Four electrons on a ring with two barriers

Four electrons (ħ = m = 1) move in the continuum on a ring of circumference 6, with −3 ≤ x ≤ 3, in the potential v(x) = 2χ[−1.25, −0.75] + 0.2χ[0.5, 1.5], where χ is 1 on its interval and 0 elsewhere. They have the softened Coulomb repulsion w(r) = 0.5/√(r² + 1) along the chord r = (6/π)|sin(πΔx/6)|. E is the lowest singlet without flux. What does a flux Φ of half a quantum do?

Bounds, including those on w and one-electron levels, are rounded outwards (lower ones down, upper ones up). Tabulated gaps come from the printed numbers.

The lowest one-electron levels are:
Φ | orbital | free wavenumber | energy to first order in v | certified at least
0 | 1 | 0 | 0 + 0.200 | 0.124
0 | 2, 3 | ±(1/3)π | 0.548 + 0.200 ± 0.147 | 0.604, 0.843
0 | 4, 5 | ±(2/3)π | 2.193 + 0.200 ± 0.131 | 2.260, 2.543
½ | 1, 2 | ±(1/6)π | 0.137 + 0.200 ± 0.151 | 0.179, 0.388
½ | 3, 4 | ±(1/2)π | 1.234 + 0.200 ± 0.171 | 1.261, 1.595
Dropping w gives E ≥ 2 × 0.124 + 2 × 0.604 = 1.456, and w ≥ w(6/π) ≥ 0.231 for each of six pairs raises that to 2.842.

A preliminary trial state gives E ≤ 3.32. Bazley's inequality w ≥ P[P(w + c)⁻¹P]⁻¹P − c holds for any projection P and shift c > 0. If P keeps the orbital products with energy under the cutoff 3.32 + 6c, all others stay at or above 3.32, and a finite matrix gives the bound. Projected singly, the pairs in the orbitals (1,1,2,2), even or odd under exchange, would trade means for harmonic means:
pair | number | ⟨w⟩ | 1/⟨1/(w + 0.02)⟩ − 0.02
(1,1) even | 1 | 0.342 | 0.320
(1,2) odd | 3 | 0.326 − 0.060 ≈ 0.266 | 0.261
(1,2) even | 1 | 0.326 + 0.060 ≈ 0.386 | 0.367
(2,2) even | 1 | 0.339 | 0.312
First order is about 1.456 + 0.342 + 3 × 0.266 + 0.386 + 0.339 ≈ 3.321. The cutoff 3.44 keeps nine singlets and gives 3.281. The best trial state's main configurations in the first eight orbitals have these uncertified weights.
orbitals | energy | in that matrix's lowest state | in the best trial state
(1,1,2,2) | 2 × 0.124 + 2 × 0.604 = 1.456 | 0.9954 | 0.9936
(1,2,2,3) | 0.124 + 2 × 0.604 + 0.843 = 2.175 | 0.0028 | 0.0029
(2,2,3,3) | 2 × 0.604 + 2 × 0.843 = 2.894 | 0.0010 | 0.0010
(1,1,3,3) | 2 × 0.124 + 2 × 0.843 = 1.934 | 0.0003 | 0.0009
(1,2,3,4) | 0.124 + 0.604 + 0.843 + 2.260 = 3.831 | left out | 0.0007
(1,1,2,4) | 2 × 0.124 + 0.604 + 2.260 = 3.112 | 0.0003 | 0.0003
(1,1,2,3) | 2 × 0.124 + 0.604 + 0.843 = 1.695 | 0.0001 | 0.0002
all others | – | 0.0001 | 0.0004

Rayleigh–Ritz gives upper bounds, and gaps are relative to w's effect, 1.86.
c | cutoff | states | lower | upper | gap | time
0.02 | 3.44 | 9 | 3.281 | 3.319 | 2.0% | 60 ms
0.3 | 5.12 | 24 | 3.3115 | 3.3157 | 0.23% | 60 ms
0.7 | 7.52 | 60 | 3.31428 | 3.31528 | 0.054% | 80 ms
1.5 | 12.32 | 178 | 3.315049 | 3.315137 | 0.0047% | 0.20 s
3 | 21.32 | 567 | 3.315092 | 3.315131 | 0.0021% | 0.54 s
5 | 33.32 | 1440 | 3.315094 | 3.315131 | 0.0020% | 2.2 s
At the fixed cutoff 21.32, c = 0.15 gives 3.315075, c = 1.5 gives 3.315089, c = 3 gives 3.315092 and c = 3.3 gives only the omitted states' 21.32 − 6 × 3.3 = 1.52. Altogether 3.315094 ≤ E ≤ 3.315131. Even without w, the enclosures of the orbital energies would leave a gap of 3.2×10⁻⁵.

The same method encloses the other states.
state | bound without w | main orbitals and weight | lower | upper | minus E
lowest triplet at Φ = 0 | 1.695 | (1,1,2,3), over 99% | 3.529572 | 3.529653 | [0.214441, 0.214559]
lowest quintet at Φ = 0 | 3.831 | (1,2,3,4), over 99% | 5.578138 | 5.578218 | [2.263007, 2.263124]
lowest singlet at Φ = ½ | 1.134 | (1,1,2,2), over 99% | 2.987697 | 2.987768 | [−0.327434, −0.327326]
lowest triplet at Φ = ½ | 2.007 | (1,1,2,3), over 99% | 3.846217 | 3.846269 | [0.531086, 0.531175]
lowest quintet at Φ = ½ | 3.423 | (1,2,3,4), over 99% | 5.172261 | 5.172362 | [1.857130, 1.857268]
The flux lowers the ground state by between 0.327326 and 0.327434. The ground state is a singlet at both fluxes.

Other repulsions give:
w | ground state at Φ = 0 | at Φ = ½ | shift
0.05/√(r² + 1) | singlet [1.64380, 1.64384] | singlet [1.32300, 1.32308] | [−0.32084, −0.32072]
0.125/√(r² + 1) | singlet [1.92324, 1.92328] | singlet [1.60117, 1.60125] | [−0.32211, −0.32199]
0.25/√(r² + 1) | singlet [2.38813, 2.38818] | singlet [2.06411, 2.06419] | [−0.32407, −0.32394]
0.75/√(r² + 1) | singlet [4.23872, 4.23878] | singlet [3.90849, 3.90858] | [−0.33029, −0.33014]